Lowest energy at 5 flux quanta per cell in an oblique lattice with plane group p2

A spinless charge in the infinite plane has H = (−i∇ − A)² + V, with

V = −0.1 C₁ + 0.1 C₂
C₁ = cos y
C₂ = cos(x − y)

The coordinates are the phases bᵢ·r of the cell's reciprocal basis, so ∇² = ∂x² + 0.5∂x∂y + 1.5∂y², with energies in units of ħ²b₁²/2m. Reciprocal vectors G = (h, j) have integer entries, and |G|² = h² + 0.5hj + 1.5j². Lengths are in units of 1/b₁. The field B = curl A is uniform, and B times the cell's area is 2π × 5. Bound the bottom E₀ of the spectrum.

Bounds are rounded outwards (lower ones down, upper ones up) unless marked ≈, and the factors exp(−X/2) and √(1 − exp(−X)) below are rounded up. Percentages come from the printed numbers.

The cell's area is 4π²/√1.4375, so B ≈ 0.95410037, and without V the Landau levels are (2n + 1)B. Term by term, V ≥ v = −(0.1×1 + 0.1×1) = −0.2. Hence E₀ ≥ B + v ≥ 0.7541. By the diamagnetic inequality, E₀ is also at least its value with no field, which plane waves put above −0.0059. To mix the two, let K = (−i∇ − A)² ≥ B and write H = 0.9K + (0.1K + V). The bracket is at least the bottom of −0.1∇² + V, which plane waves put above −0.0554. So E₀ ≥ 0.9B − 0.0554 ≥ 0.8032, better than either.

Let P project on the lowest Landau level. It turns a wave exp(iG·r) into exp(−X/2) times a unitary, with X = |G|²/2B. These are the waves of V and V²:

wave | G² | sum of coefficients' sizes ≤ | X | exp(−X/2) ≤
C₁ | 1.5 | 1 | 0.786 | 0.676
C₂ | 2 | 1 | 1.048 | 0.593
C₃ = cos x | 1 | 1 | 0.524 | 0.770
C₄ = cos(x − 2y) | 6 | 1 | 3.144 | 0.208
C₅ = cos 2y | 6 | 1 | 3.144 | 0.208
C₆ = cos(2x − 2y) | 8 | 1 | 4.192 | 0.123

So ‖PVP‖ ≤ 0.1×0.676 + 0.1×0.593 = 0.1269. Each wave leaks out of the level with amplitude √(1 − exp(−X)), so the squared coupling to higher levels is at most (0.1×0.738 + 0.1×0.806)² ≤ 0.0239. It's also at most ‖PV²P‖, and
V² = 0.01 − 0.01 C₃ − 0.01 C₄ + 0.005 C₅ + 0.005 C₆
makes that at most 0.01 + 0.01×0.77 + 0.01×0.208 + 0.005×0.208 + 0.005×0.123 ≤ 0.0215. The two blocks of H are at least B − 0.1269 ≥ 0.82720 and 3B + v ≥ 2.66230. The 2×2 matrix with that diagonal and squared coupling 0.0215 gives E₀ ≥ 0.8155, the best so far. From above, the level's Gaussian state damps each wave by exp(−X). Centred at (1, 0)π, where C₁ ≈ 1.00 and C₂ ≈ −1.00, it gives E₀ ≤ 0.8735.

The unitaries for (1, 0) and (0, 1) commute up to exp(±2πi × 1/5), so they reduce to 5×5 clock and shift matrices, times phases exp(iθ₁) and exp(iθ₂). Now let P keep N levels. At each θ, Ritz's method gives an upper bound. Any E < (2N + 1)B + v is a lower one if no eigenvalue falls below it on subtracting [PV²P − (PVP)²]/[(2N + 1)B + v − E] (Schur). The best state's energy is stationary in θ, so a grid of half-spacing δ misses it by at most ½Σ|V(G)|(|h| + |j|)²δ² ≈ 0.250δ², an allowance that the lower bounds include.

N | (2N + 1)B + v | E₀ ≥ | E₀ ≤ | width/(B − E₀) | allowance for θ | time
1 | 2.66 | 0.8563 | 0.8600 | 3.8% | 3.4×10⁻⁵ | 0.6 s
2 | 4.57 | 0.85737 | 0.85822 | 0.88% | 3.8×10⁻⁶ | 0.8 s
4 | 8.39 | 0.857480 | 0.857503 | 0.024% | 3.8×10⁻⁶ | 1.1 s
8 | 16.02 | 0.8574817 | 0.8574856 | 0.0040% | 3.8×10⁻⁶ | 2.0 s

So 0.8574817 ≤ E₀ ≤ 0.8574856, and the lattice lowers the energy by between 0.0966147 and 0.0966187. The lowest level's upper bound alone finds 97% of the proved 0.0966147. At other fields:

flux quanta | B | E₀ | B − E₀
0 | 0 | [−0.0059, −0.0058] | [0.0058, 0.0059]
3 | 0.57246 | [0.5041, 0.5043] | [0.0681, 0.0684]
5 | 0.95410037 | [0.8574817, 0.8574856] | [0.0966147, 0.0966187]
10 | 1.908201 | [1.7713, 1.7715] | [0.1367, 0.1370]